Laser alignment of 2-chlorofuran at 50 GW/cm²

Treat 2-chlorofuran (SMILES Clc1ccco1) as a rigid rotor with polarizabilities 12.57, 9.17 and 6.14 Å³ along its principal axes of inertia a, b and c (B3LYP/def2-SVPD), in a linearly polarized, nonresonant laser. With no angular momentum about the polarization, a state is a function of the polarization's direction n = (x, y, z) in that frame. In GHz, with L = −i n×∇ on the unit sphere, rounded rotational constants, a coupling of 0.3163 per Å³·GW/cm² and an isotropic shift dropped,

H = 9.24 L_x² + 2.13 L_y² + 1.73 L_z² − 102x² − 48y².

Ignoring nuclear spin, bound the ground level E, the distance δ to the lowest level that is odd under n → −n, and the alignment ⟨x²⟩. All claims are about this model, not about experiment.

Bounds, including derived ones, are rounded outwards (lower ones down, upper ones up). Percentages come from the printed numbers.

Write X = x², Y = y² and Z = z², so that X + Y + Z = 1. Since ‖(iL_x − w·yz)ψ‖² ≥ 0, L_x² ≥ w(Z − Y) − w²YZ for any real w, and cyclically for the other axes. The choices w = (−0.9, 6.15, −5.27) give

9.24 L_x² ≥ −8.316(Z − Y) − 7.4844YZ,
2.13 L_y² ≥ 13.0995(X − Z) − 80.561925ZX,
1.73 L_z² ≥ −9.1171(Y − X) − 48.047117XY,

so H ≥ U ≈ −79.783X − 48.801Y − 21.416Z − 7.484YZ − 80.562ZX − 48.047XY. A quadratic on a triangle is lowest at a corner, or at a stationary point of an edge or of the inside. The corners give −79.783, −48.801 and −21.416, and the stationary points −81.312 at (0.862, 0, 0.138), −81.299 at (0.822, 0.178, 0) and −81.326 at (0.844, 0.076, 0.081). Hence E ≥ −81.33, where the potential alone gives −102.

The table shows what each square is worth, with the other w's optimized again. If the w's add to zero, U is the local energy of the exponential of a quadratic form, as in Barta's method. Slack is the distance to the best upper bound below, −79.581557968, relative to the zero-point energy 22.4.

choice | bound | slack
all three free | −81.33 | 7.8%
sum zero: (−0.89, 6.2, −5.31) | −81.34 | 7.9%
without 9.24 L_x² | −81.49 | 8.5%
without 2.13 L_y² | −90.2 | 47%
without 1.73 L_z² | −86.42 | 31%

Here the third free parameter gains almost nothing over Barta's form.

From above, |x|⁵ has ⟨x²⟩ = 11/13 and energy 3.86·25/9 − 102·11/13 − 48/13, so E ≤ −79.27, too high by 1.4% of the zero-point energy. To converge, keep the spherical harmonics of one parity up to degree J (Ritz's upper bound), and among the rest replace the potential by −102. That lowers H and leaves only degree J + 2 coupled, while higher degrees lie above 1.73(J + 4)(J + 5) − 102.

J (even, odd) | E | odd level | δ | time
0, 1 | [−102, −50] | [−95, −66] | [−45, 36] | 10 ms
2, 3 | [−87, −75] | [−81.2, −78.1] | [−7, 9] | 10 ms
4, 5 | [−79.83, −79.24] | [−79.605, −79.508] | [−0.37, 0.33] | 10 ms
6, 7 | [−79.585, −79.571] | [−79.5741, −79.5724] | [−0.004, 0.013] | 20 ms
8, 9 | [−79.58159, −79.58144] | [−79.573686, −79.573673] | [0.00775, 0.00792] | 20 ms
10, 11 | [−79.58155808, −79.58155726] | [−79.573683599, −79.573683547] | [0.00787366, 0.00787454] | 30 ms
12, 13 | [−79.581557974, −79.581557968] | [−79.573683594, −79.573683590] | [0.00787437, 0.00787439] | 60 ms

This passes the three squares at J = 4. Without the laser δ would be 3.86, so it is now 0.0020 of that. E is concave in the coefficient 102 of −x², with slope −⟨x²⟩. It is at least −78.7432 at 101 and −80.4212 at 103, and at most −79.5815 midway. So (−78.7432 + 79.5815)/1 ≤ ⟨x²⟩ ≤ (−79.5815 + 80.4212)/1, and the a axis of 2-chlorofuran has 0.8383 ≤ ⟨x²⟩ ≤ 0.8397. The last Ritz state has means (0.839, 0.086, 0.075) for (X, Y, Z), uncertified.

Gaps and ratios use the printed bounds unless stated. Intermediate decimals and uncertified values are each rounded from full precision.